An exotic atom with one τ⁻, two p̄ and two μ⁻ around a charge 5

One τ⁻, two p̄ and two μ⁻, with masses rounded to 17, 9 and 1, move in the continuum around a fixed point charge, with Coulomb forces alone: H = Σ (pᵢ²/(2mᵢ) − 5/rᵢ) + Σ 1/rᵢⱼ. The p̄ are spin-½ fermions. The μ⁻ are spin-½ fermions. Bound the lowest energy E.

Final and intermediate bounds are rounded outwards (lower ones down, upper ones up). Gaps come from the printed bounds.

1. No repulsion. The 1s orbitals have exponents 85, 45 and 5 and energies −425/2, −225/2 and −25/2, so E ≥ −425/2 − 2·(225/2) − 2·(25/2) = −462.5.

2. Pair projections. By Cauchy–Schwarz, 1/rᵢⱼ is at least 1/⟨rᵢⱼ⟩ times the projector on both being in 1s. For 1s exponents a and b, ⟨r⟩ = 3/(2a) + 3/(2b) − (3a² + 7ab + 3b²)/(2(a + b)³). With lengths in units of 1/5:
τ⁻p̄: ⟨r⟩ = 3/34 + 3/18 − (3·17² + 7·17·9 + 3·9²)/(2·26³) ≤ 0.1929, and 5/0.1929 ≥ 25.92
τ⁻μ⁻: ⟨r⟩ = 3/34 + 3/2 − (3·17² + 7·17 + 3·1²)/(2·18³) ≤ 1.504, and 5/1.504 ≥ 3.32
p̄p̄: ⟨r⟩ = 35/(16·9) ≤ 0.2431, and 5/0.2431 ≥ 20.56
p̄μ⁻: ⟨r⟩ = 3/18 + 3/2 − (3·9² + 7·9 + 3·1²)/(2·10³) ≤ 1.513, and 5/1.513 ≥ 3.30
μ⁻μ⁻: ⟨r⟩ = 35/16 ≤ 2.188, and 5/2.188 ≥ 2.28
Leaving 1s costs at least 159.3 for τ⁻, 84.3 for p̄ and 9.3 for μ⁻. The projectors commute, so it's enough to list the extra energy by how many of each species stay in 1s:
(1, 2, 2): 2·25.92 + 2·3.32 + 20.56 + 4·3.30 + 2.28 = 94.52
(1, 2, 1): 9.3 + 2·25.92 + 3.32 + 20.56 + 2·3.30 = 91.62
(1, 2, 0): 2·9.3 + 2·25.92 + 20.56 = 91
(1, 1, 2): 84.3 + 25.92 + 2·3.32 + 2·3.30 + 2.28 = 125.74
(1, 1, 1): 84.3 + 9.3 + 25.92 + 3.32 + 3.30 = 126.14
(0, 2, 2): 159.3 + 20.56 + 4·3.30 + 2.28 = 195.34
In all other cases the excitations alone cost more than the first row. The least is at (1, 2, 0), so E ≥ −925/2 + 91 = −371.5.

3. A trial state. The orbital e^(−ar) has ⟨p²⟩ = a² and ⟨1/r⟩ = a, and repels e^(−br) by ab(a² + 3ab + b²)/(a + b)³. Use e^(−82r) for τ⁻, e^(−36r) for p̄ and e^(−2r) for μ⁻, with opposite spins for the two p̄ and for the two μ⁻.
τ⁻: 82²/34 − 5·82 ≤ −212.2
p̄: 36²/18 − 5·36 = −108
μ⁻: 2²/2 − 5·2 = −8
τ⁻p̄: ⟨1/r⟩ = 82·36·(82² + 3·82·36 + 36²)/118³ ≤ 30.33
τ⁻μ⁻: ⟨1/r⟩ = 82·2·(82² + 3·82·2 + 2²)/84³ ≤ 2.00
p̄p̄: ⟨1/r⟩ = 5·36/8 = 22.5
p̄μ⁻: ⟨1/r⟩ = 36·2·(36² + 3·36·2 + 2²)/38³ ≤ 1.99
μ⁻μ⁻: ⟨1/r⟩ = 5·2/8 = 1.25
E ≤ −212.2 − 2·108 − 2·8 + 2·30.33 + 2·2.00 + 22.5 + 4·1.99 + 1.25 ≤ −347.8.

Result: −371.5 ≤ E ≤ −347.8. The gap is 20.7% of the trial energy's rise above step 1, 114.7. The trial orbitals correspond to charges of about 4.82 for τ⁻, 4.00 for p̄ and 2.00 for μ⁻. Step 2 is limited by the escape of two μ⁻ from 1s, which saves 3.52 against (1, 2, 2).

Second case. One τ⁻, two p̄ and two μ⁻, with masses rounded to 17, 9 and 1, move in the continuum around a fixed point charge, with Coulomb forces alone: H = Σ (pᵢ²/(2mᵢ) − 10/rᵢ) + Σ 1/rᵢⱼ.

1. No repulsion. The 1s orbitals have exponents 170, 90 and 10 and energies −850, −450 and −50, so E ≥ −850 − 2·450 − 2·50 = −1850.

2. Pair projections. With lengths in units of 1/10:
τ⁻p̄: ⟨r⟩ = 3/34 + 3/18 − (3·17² + 7·17·9 + 3·9²)/(2·26³) ≤ 0.1929, and 10/0.1929 ≥ 51.84
τ⁻μ⁻: ⟨r⟩ = 3/34 + 3/2 − (3·17² + 7·17 + 3·1²)/(2·18³) ≤ 1.504, and 10/1.504 ≥ 6.64
p̄p̄: ⟨r⟩ = 35/(16·9) ≤ 0.2431, and 10/0.2431 ≥ 41.13
p̄μ⁻: ⟨r⟩ = 3/18 + 3/2 − (3·9² + 7·9 + 3·1²)/(2·10³) ≤ 1.513, and 10/1.513 ≥ 6.60
μ⁻μ⁻: ⟨r⟩ = 35/16 ≤ 2.188, and 10/2.188 ≥ 4.57
Leaving 1s costs at least 637.5 for τ⁻, 337.5 for p̄ and 37.5 for μ⁻.
(1, 2, 2): 2·51.84 + 2·6.64 + 41.13 + 4·6.60 + 4.57 = 189.06
(1, 2, 1): 37.5 + 2·51.84 + 6.64 + 41.13 + 2·6.60 = 202.15
(1, 2, 0): 2·37.5 + 2·51.84 + 41.13 = 219.81
(1, 1, 2): 337.5 + 51.84 + 2·6.64 + 2·6.60 + 4.57 = 420.39
(0, 2, 2): 637.5 + 41.13 + 4·6.60 + 4.57 = 709.6
In all other cases the excitations alone cost more than the first row. The least is at (1, 2, 2), so E ≥ −1850 + 189.06 ≥ −1661.0.

3. A trial state. Use e^(−166r) for τ⁻, e^(−80r) for p̄ and e^(−7r) for μ⁻, with opposite spins for the two p̄ and for the two μ⁻.
τ⁻: 166²/34 − 10·166 ≤ −849.5
p̄: 80²/18 − 10·80 ≤ −444.4
μ⁻: 7²/2 − 10·7 = −45.5
τ⁻p̄: ⟨1/r⟩ = 166·80·(166² + 3·166·80 + 80²)/246³ ≤ 65.84
τ⁻μ⁻: ⟨1/r⟩ = 166·7·(166² + 3·166·7 + 7²)/173³ ≤ 6.98
p̄p̄: ⟨1/r⟩ = 5·80/8 = 50
p̄μ⁻: ⟨1/r⟩ = 80·7·(80² + 3·80·7 + 7²)/87³ ≤ 6.92
μ⁻μ⁻: ⟨1/r⟩ = 5·7/8 ≤ 4.38
E ≤ −849.5 − 2·444.4 − 2·45.5 + 2·65.84 + 2·6.98 + 50 + 4·6.92 + 4.38 = −1601.6.

Result: −1661.0 ≤ E ≤ −1601.6. The gap is 23.9% of the trial energy's rise above step 1, 248.4. The trial orbitals correspond to charges of about 9.76 for τ⁻, 8.89 for p̄ and 7.00 for μ⁻.

Third case. One τ⁻, two p̄ and two μ⁻, with masses rounded to 17, 9 and 1, move in the continuum around a fixed point charge, with Coulomb forces alone: H = Σ (pᵢ²/(2mᵢ) − 12/rᵢ) + Σ 1/rᵢⱼ.

1. No repulsion. The 1s orbitals have exponents 204, 108 and 12 and energies −1224, −648 and −72, so E ≥ −1224 − 2·648 − 2·72 = −2664.

2. Pair projections. With lengths in units of 1/12:
τ⁻p̄: ⟨r⟩ = 3/34 + 3/18 − (3·17² + 7·17·9 + 3·9²)/(2·26³) ≤ 0.1929, and 12/0.1929 ≥ 62.20
τ⁻μ⁻: ⟨r⟩ = 3/34 + 3/2 − (3·17² + 7·17 + 3·1²)/(2·18³) ≤ 1.504, and 12/1.504 ≥ 7.97
p̄p̄: ⟨r⟩ = 35/(16·9) ≤ 0.2431, and 12/0.2431 ≥ 49.36
p̄μ⁻: ⟨r⟩ = 3/18 + 3/2 − (3·9² + 7·9 + 3·1²)/(2·10³) ≤ 1.513, and 12/1.513 ≥ 7.93
μ⁻μ⁻: ⟨r⟩ = 35/16 ≤ 2.188, and 12/2.188 ≥ 5.48
Leaving 1s costs at least 918 for τ⁻, 486 for p̄ and 54 for μ⁻.
(1, 2, 2): 2·62.20 + 2·7.97 + 49.36 + 4·7.93 + 5.48 = 226.9
(1, 2, 1): 54 + 2·62.20 + 7.97 + 49.36 + 2·7.93 = 251.59
(1, 2, 0): 2·54 + 2·62.20 + 49.36 = 281.76
(1, 1, 2): 486 + 62.20 + 2·7.97 + 2·7.93 + 5.48 = 585.48
(0, 2, 2): 918 + 49.36 + 4·7.93 + 5.48 = 1004.56
In all other cases the excitations alone cost more than the first row. The least is at (1, 2, 2), so E ≥ −2664 + 226.9 = −2437.1.

3. A trial state. Use e^(−200r) for τ⁻, e^(−100r) for p̄ and e^(−9r) for μ⁻, with opposite spins for the two p̄ and for the two μ⁻.
τ⁻: 200²/34 − 12·200 ≤ −1223.5
p̄: 100²/18 − 12·100 ≤ −644.4
μ⁻: 9²/2 − 12·9 = −67.5
τ⁻p̄: ⟨1/r⟩ = 200·100·(200² + 3·200·100 + 100²)/300³ ≤ 81.49
τ⁻μ⁻: ⟨1/r⟩ = 200·9·(200² + 3·200·9 + 9²)/209³ ≤ 8.97
p̄p̄: ⟨1/r⟩ = 5·100/8 = 62.5
p̄μ⁻: ⟨1/r⟩ = 100·9·(100² + 3·100·9 + 9²)/109³ ≤ 8.89
μ⁻μ⁻: ⟨1/r⟩ = 5·9/8 ≤ 5.63
E ≤ −1223.5 − 2·644.4 − 2·67.5 + 2·81.49 + 2·8.97 + 62.5 + 4·8.89 + 5.63 ≤ −2362.6.

Result: −2437.1 ≤ E ≤ −2362.6. The gap is 24.7% of the trial energy's rise above step 1, 301.4. The trial orbitals correspond to charges of about 11.8 for τ⁻, 11.1 for p̄ and 9.00 for μ⁻.